Effective mass along ∇x from the ground state's density, in a hexagonal lattice with plane group p3m1

In the infinite continuum, H = −∇² + (∇²√ρ)/√ρ has ground state √ρ, where

ρ = 1 − 0.2 C₁ + 0.25 C₂ − 0.1 C₃
C₁ = cos x + cos y + cos(x − y)
C₂ = sin x − sin y − sin(x − y)
C₃ = sin(3x − 2y) − sin(3x − y) + sin(2x − 3y) − sin(2x + y) − sin(x − 3y) + sin(x + 2y)

The coordinates are the phases of the reciprocal basis vectors, in which ∇² = ∂x² + ∂x∂y + ∂y². For small k along ∇x the lowest band is φ|k|². Bound φ = m/m*, which is also a mean-field condensate's superfluid fraction at this density.

Bounds are rounded outwards (lower ones down, upper ones up). Percentages come from the printed numbers.

For periodic u, the state √ρ exp(iκ(x + u)) has energy κ²J, where J = ⟨ρ|∇(x + u)|²⟩ is a mean over the cell. The best u is exact to order κ², so φ = min J. Subdividing the cell proves 0.13 ≤ ρ ≤ 2.47, so φ ≥ 0.13. By Cauchy–Schwarz, any conserved current also gives a lower bound. A uniform one gives φ ≥ 1/⟨1/ρ⟩ ≥ 0.79. At fixed x, ρ averages to 1 − 0.2 cos x + 0.25 sin x, so the best u(x) gives the harmonic mean of that, φ ≤ 0.95.

Any u has a residual r = ∇·ρ∇(x + u), and correcting it would lower J by exactly ⟨r (−∇·ρ∇)⁻¹ r⟩. Replacing ρ there by its extremes puts the minimum between J − R/0.13 and J − R/2.47, where R = ⟨r (−∇²)⁻¹ r⟩. These 30 waves are needed, with −∇²f = tf:

wave | t | mean square
f₁ = cos x | 1 | 1/2
f₂ = sin x | 1 | 1/2
f₃ = cos y + cos(x − y) | 1 | 1
f₄ = sin y + sin(x − y) | 1 | 1
f₅ = cos(3x − y) + cos(2x + y) | 7 | 1
f₆ = cos(3x − 2y) + cos(x + 2y) | 7 | 1
f₇ = cos(2x − 3y) + cos(x − 3y) | 7 | 1
f₈ = cos(2x − y) + cos(x + y) | 3 | 1
f₉ = sin(2x − y) + sin(x + y) | 3 | 1
f₁₀ = cos(x − 2y) | 3 | 1/2
f₁₁ = cos 2x | 4 | 1/2
f₁₂ = sin 2x | 4 | 1/2
f₁₃ = cos 2y + cos(2x − 2y) | 4 | 1
f₁₄ = sin 2y + sin(2x − 2y) | 4 | 1
f₁₅ = sin(3x − y) + sin(2x + y) | 7 | 1
f₁₆ = sin(3x − 2y) + sin(x + 2y) | 7 | 1
f₁₇ = sin(2x − 3y) − sin(x − 3y) | 7 | 1
f₁₈ = cos 3x | 9 | 1/2
f₁₉ = sin 3x | 9 | 1/2
f₂₀ = cos 3y + cos(3x − 3y) | 9 | 1
f₂₁ = sin 3y + sin(3x − 3y) | 9 | 1
f₂₂ = cos(4x − 2y) + cos(2x + 2y) | 12 | 1
f₂₃ = sin(4x − 2y) + sin(2x + 2y) | 12 | 1
f₂₄ = cos(2x − 4y) | 12 | 1/2
f₂₅ = cos(4x − y) + cos(3x + y) | 13 | 1
f₂₆ = sin(4x − y) + sin(3x + y) | 13 | 1
f₂₇ = cos(4x − 3y) + cos(x + 3y) | 13 | 1
f₂₈ = sin(4x − 3y) + sin(x + 3y) | 13 | 1
f₂₉ = cos(3x − 4y) + cos(x − 4y) | 13 | 1
f₃₀ = sin(3x − 4y) − sin(x − 4y) | 13 | 1

∇x·∇C₁ = −f₂ − 0.5 f₄, ∇x·∇C₂ = f₁ − 0.5 f₃ and ∇x·∇C₃ = −2.5 f₅ + 2 f₆ + 0.5 f₇. So u = 0 has r = 0.25 f₁ + 0.2 f₂ − 0.125 f₃ + 0.1 f₄ + 0.25 f₅ − 0.2 f₆ − 0.05 f₇ and R = 0.25²×(1/2)/1 + 0.2²×(1/2)/1 + 0.125²×1/1 + 0.1²×1/1 + 0.25²×1/7 + 0.2²×1/7 + 0.05²×1/7 ≈ 0.09188, giving 0.29 ≤ φ ≤ 0.97, which gains nothing from below. Next vary u in f₁, f₂, f₃ and f₄.

−∇·(C₁∇f₁) = (1/4) f₃ + (3/4) f₈ + f₁₁
−∇·(C₂∇f₁) = (1/4) f₄ − (3/4) f₉ + f₁₂
−∇·(C₃∇f₁) = (3/4) f₉ − (1/2) f₁₄ − (1/4) f₁₇ + (3/4) f₂₁ + (3/2) f₂₃ − (7/4) f₂₆
−∇·(C₁∇f₂) = (1/4) f₄ + (3/4) f₉ + f₁₂
−∇·(C₂∇f₂) = −(1/4) f₃ + (3/4) f₈ − f₁₁
−∇·(C₃∇f₂) = (1/4) f₇ + (3/4) f₈ − (1/2) f₁₃ − (3/4) f₂₀ − (3/2) f₂₂ + (7/4) f₂₅
−∇·(C₁∇f₃) = (1/2) f₁ + (1/4) f₃ + (3/4) f₈ + (3/2) f₁₀ + f₁₃
−∇·(C₂∇f₃) = −(1/2) f₂ + (1/4) f₄ + (3/4) f₉ − f₁₄
−∇·(C₃∇f₃) = −(3/4) f₉ + f₁₂ − (1/2) f₁₄ + (1/4) f₁₅ − (1/4) f₁₆ − (3/2) f₁₉ + (3/4) f₂₁ − (3/2) f₂₃ + (7/4) f₂₈ + (7/4) f₃₀
−∇·(C₁∇f₄) = (1/2) f₂ − (1/4) f₄ + (3/4) f₉ + f₁₄
−∇·(C₂∇f₄) = (1/2) f₁ + (1/4) f₃ − (3/4) f₈ − (3/2) f₁₀ + f₁₃
−∇·(C₃∇f₄) = −(1/4) f₅ − (1/4) f₆ − (3/4) f₈ − (3/2) f₁₀ + f₁₁ + (1/2) f₁₃ + (3/2) f₁₈ + (3/4) f₂₀ + (3/2) f₂₂ + 3 f₂₄ − (7/4) f₂₇ − (7/4) f₂₉

With coefficients c₁, c₂, c₃ and c₄, J = 1 − 0.25 c₁ − 0.2 c₂ + 0.25 c₃ − 0.2 c₄ + 0.5 c₁² − 0.1 c₁c₃ + 0.125 c₁c₄ + 0.5 c₂² − 0.125 c₂c₃ − 0.1 c₂c₄ + 0.95 c₃² + 0.125 c₃c₄ + 1.05 c₄². Near its minimum, u = 0.23 f₁ + 0.2 f₂ − 0.11 f₃ + 0.1 f₄ has J ≈ 0.928 and
r = −0.0035 f₁ − 0.00375 f₂ − 0.00275 f₃ − 0.0025 f₄ + 0.2475 f₅ − 0.2025 f₆ − 0.045 f₇ + 0.00675 f₈ + 0.13425 f₉ − 0.0105 f₁₀ + 0.106 f₁₁ − 0.0285 f₁₂ − 0.052 f₁₃ − 0.0135 f₁₄ − 0.00275 f₁₅ + 0.00275 f₁₆ − 0.00575 f₁₇ + 0.015 f₁₈ + 0.0165 f₁₉ − 0.0075 f₂₀ + 0.009 f₂₁ − 0.015 f₂₂ + 0.051 f₂₃ + 0.03 f₂₄ + 0.035 f₂₅ − 0.04025 f₂₆ − 0.0175 f₂₇ − 0.01925 f₂₈ − 0.0175 f₂₉ − 0.01925 f₃₀.
Then R ≈ 0.0238 (its largest parts being 37% from f₅, 25% from f₉ and 25% from f₆), so 0.74 ≤ φ ≤ 0.92. The best u has the symmetry of ∇x·∇ρ, and all such waves up to a cutoff give:

symmetrized waves in u | J ≤ | φ ≥ | φ ≤ | width/(1 − φ) | time
17 with t ≤ 7 | 0.902 | 0.863 | 0.900 | 35% | 1 ms
40 with t ≤ 19 | 0.8961 | 0.8906 | 0.8958 | 5.0% | 0.9 ms
90 with t ≤ 48 | 0.89509 | 0.89466 | 0.89507 | 0.39% | 5 ms
202 with t ≤ 108 | 0.894988 | 0.894963 | 0.894987 | 0.023% | 7 ms
398 with t ≤ 211 | 0.89498156 | 0.89498056 | 0.89498151 | 0.00090% | 11 ms

So 1.1173415 ≤ m*/m ≤ 1.1173428. Second order in ρ − 1 gives 1 − 0.09188, which is provably too high, by about 13% of 1 − φ.

Changing the modulation gives:

ρ | second order | certified φ
1 − 0.1 C₁ + 0.125 C₂ − 0.05 C₃ | 0.977 | [0.976, 0.977]
1 + 0.1 C₁ − 0.125 C₂ + 0.05 C₃ | 0.977 | [0.974, 0.975]
1 − 0.2 C₁ − 0.1 C₃ | 0.955 | [0.951, 0.952]
1 − 0.2 C₁ + 0.25 C₂ | 0.923 | [0.922, 0.923]